Local energies of the spin-½ Heisenberg period-three chain

Each cell n ∈ ℤ has spins aₙ, bₙ and cₙ of length ½ (ħ = 1), and

H = Σₙ [aₙ·bₙ + 0.25 bₙ·cₙ − 1.5 cₙ·aₙ₊₁].

Bound the ground-state energy per cell, e, by Barta's inequality with Jastrow functions.

Bounds are rounded outwards (lower ones down, upper ones and ⟨H⟩ up), but a fraction's decimal after ≈ is rounded to the nearest. Gaps come from the printed bounds.

Turning every bₙ by π about z leaves no positive off-diagonal element. The ground state is then nonnegative, so for any ψ > 0, e is an average of the local energy Hψ/ψ per cell over configurations, and at least its minimum. A pattern lists the sites in the order a₁, b₁, c₁, a₂, … and repeats.

For ψ = 1 the local energy is −0.0625 on ↑↑↑, −0.3125 on ↑↑↓, −1.3125 on ↑↓↑, −1.0625 on ↑↓↓ and −1.1875 on ↑↓↑↑↓↓, and a search of all patterns finds nothing lower than −1.3125.

For ψ = Πₙ u^(2 aᶻₙbᶻₙ) v^(2 bᶻₙcᶻₙ) w^(2 cᶻₙaᶻₙ₊₁), lowering aᶻₙ and raising bᶻₙ multiplies ψ by v^(2cᶻₙ) w^(−2cᶻₙ₋₁); lowering bᶻₙ and raising cᶻₙ, by u^(−2aᶻₙ) w^(2aᶻₙ₊₁); lowering cᶻₙ and raising aᶻₙ₊₁, by u^(2bᶻₙ₊₁) v^(−2bᶻₙ) (with the values before the move).

pattern | local energy | at u = 7/12, v = 9/10, w = 11/8
↑↑↑ | −0.0625 | −0.0625
↑↑↓ | 0.5625 − 0.125u⁻¹w − 0.75u⁻¹v | −0.8893
↑↓↑ | −0.6875 − 0.5vw⁻¹ − 0.125uw⁻¹ | −1.0678
↑↓↓ | 0.1875 − 0.5v⁻¹w − 0.75uv⁻¹ | −1.0625
↑↑↓↑↓↓ | 0.375 − 0.375(u⁻¹v⁻¹ + uv) − 0.0625u⁻¹w − 0.25v⁻¹w | −1.0654
↑↓↑↓↑↓ | 0.0625 − 0.5vw − 0.125uw − 0.75uv | −1.0503

Each piece of the local energy depends on at most four consecutive spins, so a configuration is a path through overlapping words, and the lowest is a cycle. The table shows a few, including the lowest from a search of them all, the pattern ↑↓↑, so e ≥ −2819/2640 ≈ −1.0678.

A matrix-product state of bond dimension 16 gives e ≤ −0.994582. Each row below optimizes one factor for every product of z components of its type and of even degree. Distances count places in the order above. The factors printed above were simplified, so a row of the same type can do better. A gap is the distance to −0.994582 as a fraction of |e| ≈ 0.994582.

products | factors | e ≥ | gap | some lowest patterns | ⟨H⟩ in ψ | time
pairs, distance ≤ 1 | 3 | −1.066 | 7.2% | ↓↑↑, ↓↑↓, ↑↓↑↓↑↓ | −0.878 | 0.02 s
pairs, distance ≤ 2 | 6 | −1.027 | 3.3% | ↓↑↓, ↑↑↑↓↓↓, ↑↑↓↓↓↑ | −0.975 | 0.03 s
pairs, distance ≤ 3 | 9 | −1.019 | 2.5% | ↑↓↑, ↓↑↓, ↑↑↑↓↓↓ | −0.980 | 0.05 s
pairs, distance ≤ 4 | 12 | −1.009 | 1.4% | ↑↓↑, ↑↓↓, ↓↑↓ | −0.981 | 0.2 s
pairs, distance ≤ 5 | 15 | −1.008 | 1.3% | ↑↓↑, ↓↑↓, ↑↓↑↓↑↑ | −0.981 | 0.4 s
pairs, distance ≤ 6 | 18 | −1.008 | 1.3% | ↑↓↑, ↓↑↓, ↑↓↑↓↑↑ | not computed | 2 s
degree ≤ 4, distance ≤ 3 | 12 | −1.013 | 1.9% | ↑↓↑, ↓↑↓, ↑↑↑↓↓↓ | −0.984 | 0.1 s
degree ≤ 4, distance ≤ 4 | 24 | −1.0005 | 0.60% | ↑↓↑, ↑↓↓, ↓↑↓ | −0.9864 | 0.7 s

So local energies and that state give −1.0005 ≤ e ≤ −0.994582. The lower bound comes from the optimized factors of the row “degree ≤ 4, distance ≤ 4”, by a separate certificate that is not printed. For comparison, locally translation-invariant density matrices on eleven spins give e ≥ −0.994593 (1 s). Altogether, with those density matrices, −0.994593 ≤ e ≤ −0.994582.